5 fermions (3 up, 2 down) with linear and harmonic forces in 2D

In the 2D continuum (ħ = 1), 5 fermions (3 up, 2 down) have H = Σ pᵢ²/2 + Σ (rᵢⱼ + rᵢⱼ²/10), with 10 pairs. Bound the lowest energy E at zero total momentum.

Final and intermediate bounds are rounded outwards (lower ones down, upper ones up), with their coefficients rounded in the safe direction. Gaps come from the printed numbers.

1. Hall and Post's identity. At zero total momentum Σ pᵢ² = Σ (pᵢ − pⱼ)²/5, so H is 2/5 of a sum over pairs of h = −∇² + 5r/2 + r²/4. Total spin at least 1/2 makes at least 3·5·3/8 + 3/8 = 6 of the 10 pairs triplets on average, and those are odd in r. Odd levels lie higher, so that least number is the worst case.

2. A Coulomb envelope. Positive powers of r are convex in 1/r, so they lie above their tangents, and −∇² − g/r ≥ −g²/(2ℓ + 1)² at angular momentum ℓ.
Touching at r = 0.56, h ≥ −∇² + 3.0352 − 0.871808/r ≥ 3.0352 − 0.871808²/1 ≥ 2.2751 for even pairs.
Touching at r = 1.14, h ≥ −∇² + 6.6747 − 3.989772/r ≥ 6.6747 − 3.989772²/9 ≥ 4.9060 for odd pairs.
So E ≥ 1.6·2.2751 + 2.4·4.9060 ≥ 15.414.

3. Local energies. If φu > 0 and Q = r(h − ε)(φu)/φ ≥ 0, then h ≥ ε at that angular momentum, by Barta's inequality. The polynomial u is the series solution of Q = 0, cut off and rounded down.
Even pairs are lowest at ℓ = 0.
ε = 3.15, φ = exp(−1.2r − 0.2r²): Q = −ru″ − (1 − 2.4r − 0.8r²)u′ + (1.2 − 3.79r + 1.54r² + 0.09r³)u.
Then u = 1 + 1.2r gives Q ≥ 0.53r − 2.05r² + 1.93r³ + 0.108r⁴ ≥ r(r − 0.5094)²(2.0400 + 0.108r), term by term.
ε = 3.35, φ = exp(−1.8r − 0.2r²): Q = −ru″ − (1 − 3.6r − 0.8r²)u′ + (1.8 − 5.79r + 1.06r² + 0.09r³)u.
Then u = 1 + 1.8r + 0.98r² gives Q ≥ 0.01r + 0.898r² − 2.11r³ + 1.20r⁴ + 0.0882r⁵ ≥ r²(r − 0.81)²(1.34 + 0.0882r), term by term.
ε = 3.394, φ = exp(−2.2r − 0.2r²): Q = −ru″ − (1 − 4.4r − 0.8r²)u′ + (2.2 − 7.434r + 0.74r² + 0.09r³)u.
Then u = 1 + 2.2r + 1.77r² + 0.623r³ gives Q ≥ 0.006r + 0.0082r² + 0.9860r³ − 1.629r⁴ + 0.6203r⁵ + 0.05607r⁶ ≥ r³(r − 1.14)²(0.7481 + 0.05607r), term by term.
Odd pairs are lowest at ℓ = 1.
ε = 5.54, φ = r·exp(−1.3r − 0.2r²): Q = −ru″ − (3 − 2.6r − 0.8r²)u′ + (3.9 − 5.63r + 1.46r² + 0.09r³)u.
Then u = 1 + 1.3r gives Q ≥ 2.82r − 4.82r² + 1.98r³ + 0.117r⁴ ≥ r(r − 1.11)²(2.239 + 0.117r), term by term.
ε = 5.69, φ = r·exp(−1.7r − 0.2r²): Q = −ru″ − (3 − 3.4r − 0.8r²)u′ + (5.1 − 6.98r + 1.14r² + 0.09r³)u.
Then u = 1 + 1.7r + 0.933r² gives Q ≥ 0.006r + 1.736r² − 2.992r³ + 1.216r⁴ + 0.08397r⁵ ≥ r²(r − 1.11)²(1.402 + 0.08397r), term by term.
ε = 5.76, φ = r·exp(−2.1r − 0.2r²): Q = −ru″ − (3 − 4.2r − 0.8r²)u′ + (6.3 − 8.57r + 0.82r² + 0.09r³)u.
Then u = 1 + 2.1r + 1.68r² + 0.613r³ gives Q ≥ 0.04r + 0.004r² + 1.688r³ − 2.216r⁴ + 0.6538r⁵ + 0.05517r⁶ ≥ r³(r − 1.44)²(0.8126 + 0.05517r), term by term.
The first polynomials give E ≥ 1.6·3.15 + 2.4·5.54 = 18.336, and the last E ≥ 1.6·3.394 + 2.4·5.76 ≥ 19.254.

4. A trial state. Fill the unit oscillator's orbitals, labelled by right and left circular quanta: (0,0) (1,0) (0,1) for spin up; (0,0) (1,0) for spin down. The pair distribution follows from the form factors ⟨a|e^(ik·r)|b⟩, quoted without e^(−x/2), where x = k²/2. Each mode contributes the Laguerre polynomial Lₙ(y) on the diagonal, and the squared modulus (m!/n!)y^(n−m)[Lₘ^(n−m)(y)]² between m < n quanta, with y = x/2. The squared form factors between different orbitals are x/2 for (0,0)(1,0), (0,0)(0,1); x²/4 for (1,0)(0,1).
The diagonal form factors sum to 5 − 3x/2, whose square is 25 − 15x + 9x²/4.
Exchange removes the sum of all squared moduli, 3 + x² (spin up) and 2 + x²/4 (spin down).
Halving the rest, Σ⟨e^(ik·rᵢⱼ)⟩ = (10 − 15x/2 + x²/2)e^(−x). By Fourier transformation, xʲe^(−x) adds to ⟨rˢ⟩ the Gaussian's value times (−s/2)(1 − s/2)…(j − 1 − s/2).
In Σ⟨rᵢⱼ⟩ the powers of x count as 1, −1/2, −1/4 times √(π/2), which gives (10 + 15/4 − 1/8)·√(π/2) ≤ 17.077.
In Σ⟨rᵢⱼ²⟩ the powers of x count as 1, −1, 0 times 2, which gives (10 + 15/2)·2 = 35.
No particle can lose a quantum, so the centre of mass is in its ground state, and the relative motion has the oscillator energy 3 + 4 = 7, half of it kinetic.

5. The upper bound. Stretching that state by t gives ⟨H⟩ ≤ 7/(2t²) + 17.077t + 7t²/2. At t = 0.68, E ≤ 20.800.

Result: 19.254 ≤ E ≤ 20.800. Relative to the trial state's kinetic energy, (7/2)/0.68² ≈ 7.57, the gaps are 71.1% (Coulomb envelope), 32.5% (first polynomial) and 20.4% (last polynomial). The pair's numerical solution, which guided each ε, would give 19.421 (uncertified).

Second case. 5 fermions (3 up, 2 down) have H = Σ pᵢ²/2 + Σ (rᵢⱼ + rᵢⱼ²), with 10 pairs.

1. Hall and Post's identity. At zero total momentum Σ pᵢ² = Σ (pᵢ − pⱼ)²/5, so H is 2/5 of a sum over pairs of h = −∇² + 5r/2 + 5r²/2. Total spin at least 1/2 makes at least 3·5·3/8 + 3/8 = 6 of the 10 pairs triplets on average, and those are odd in r.

2. A Coulomb envelope.
Touching at r = 0.47, h ≥ −∇² + 4.00675 − 1.071365/r ≥ 4.00675 − 1.071365²/1 ≥ 2.858 for even pairs.
Touching at r = 0.87, h ≥ −∇² + 10.02675 − 5.184765/r ≥ 10.02675 − 5.184765²/9 ≥ 7.039 for odd pairs.
So E ≥ 1.6·2.858 + 2.4·7.039 ≥ 21.46.

3. Local energies.
Even pairs are lowest at ℓ = 0.
ε = 4.62, φ = exp(−1.1r − 0.63r²): Q = −ru″ − (1 − 2.2r − 2.52r²)u′ + (1.1 − 3.31r − 0.272r² + 0.9124r³)u.
Then u = 1 + 1.1r gives Q ≥ 0.32r − 1.15r² + 0.613r³ + r⁴ ≥ r(r − 0.45)²(1.51 + r), term by term.
ε = 4.76, φ = exp(−1.6r − 0.63r²): Q = −ru″ − (1 − 3.2r − 2.52r²)u′ + (1.6 − 4.8r − 1.532r² + 0.9124r³)u.
Then u = 1 + 1.6r + 0.72r² gives Q ≥ 0.58r² − 1.37r³ + 0.356r⁴ + 0.656r⁵ ≥ r²(r − 0.68)²(1.24 + 0.656r), term by term.
ε = 4.794, φ = exp(−2r − 0.63r²): Q = −ru″ − (1 − 4r − 2.52r²)u′ + (2 − 6.274r − 2.54r² + 0.9124r³)u.
Then u = 1 + 2r + 1.431r² + 0.4735r³ gives Q ≥ 0.002r + 0.0005r² + 0.69554r³ − 1.2011r⁴ + 0.10295r⁵ + 0.43202r⁶ ≥ r³(r − 0.89)²(0.871 + 0.43202r), term by term.
Odd pairs are lowest at ℓ = 1.
ε = 8.58, φ = r·exp(−1.1r − 0.63r²): Q = −ru″ − (3 − 2.2r − 2.52r²)u′ + (3.3 − 4.75r − 0.272r² + 0.9124r³)u.
Then u = 1 + 1.1r gives Q ≥ 1.3r − 2.73r² + 0.613r³ + r⁴ ≥ r(r − 0.772)²(2.157 + r), term by term.
ε = 8.75, φ = r·exp(−1.6r − 0.63r²): Q = −ru″ − (3 − 3.2r − 2.52r²)u′ + (4.8 − 6.27r − 1.532r² + 0.9124r³)u.
Then u = 1 + 1.6r + 0.816r² gives Q ≥ 0.002r + 1.607r² − 2.543r³ + 0.2097r⁴ + 0.7445r⁵ ≥ r²(r − 0.978)²(1.665 + 0.7445r), term by term.
ε = 8.79, φ = r·exp(−2r − 0.63r²): Q = −ru″ − (3 − 4r − 2.52r²)u′ + (6 − 7.75r − 2.54r² + 0.9124r³)u.
Then u = 1 + 2r + 1.53r² + 0.561r³ gives Q ≥ 0.01r + 0.005r² + 1.784r³ − 2.168r⁴ − 0.02897r⁵ + 0.5118r⁶ ≥ r³(r − 1.21)²(1.209 + 0.5118r), term by term.
The first polynomials give E ≥ 1.6·4.62 + 2.4·8.58 ≥ 27.98, and the last E ≥ 1.6·4.794 + 2.4·8.79 ≥ 28.76.

4. A trial state. As in the last case.

5. The upper bound. Stretching that state by t gives ⟨H⟩ ≤ 7/(2t²) + 17.077t + 35t². At t = 0.51, E ≤ 31.27.

Result: 28.76 ≤ E ≤ 31.27. Relative to the trial state's kinetic energy, (7/2)/0.51² ≈ 13.5, the gaps are 72.7% (Coulomb envelope), 24.4% (first polynomial) and 18.6% (last polynomial). The pair's numerical solution would give 28.92 (uncertified).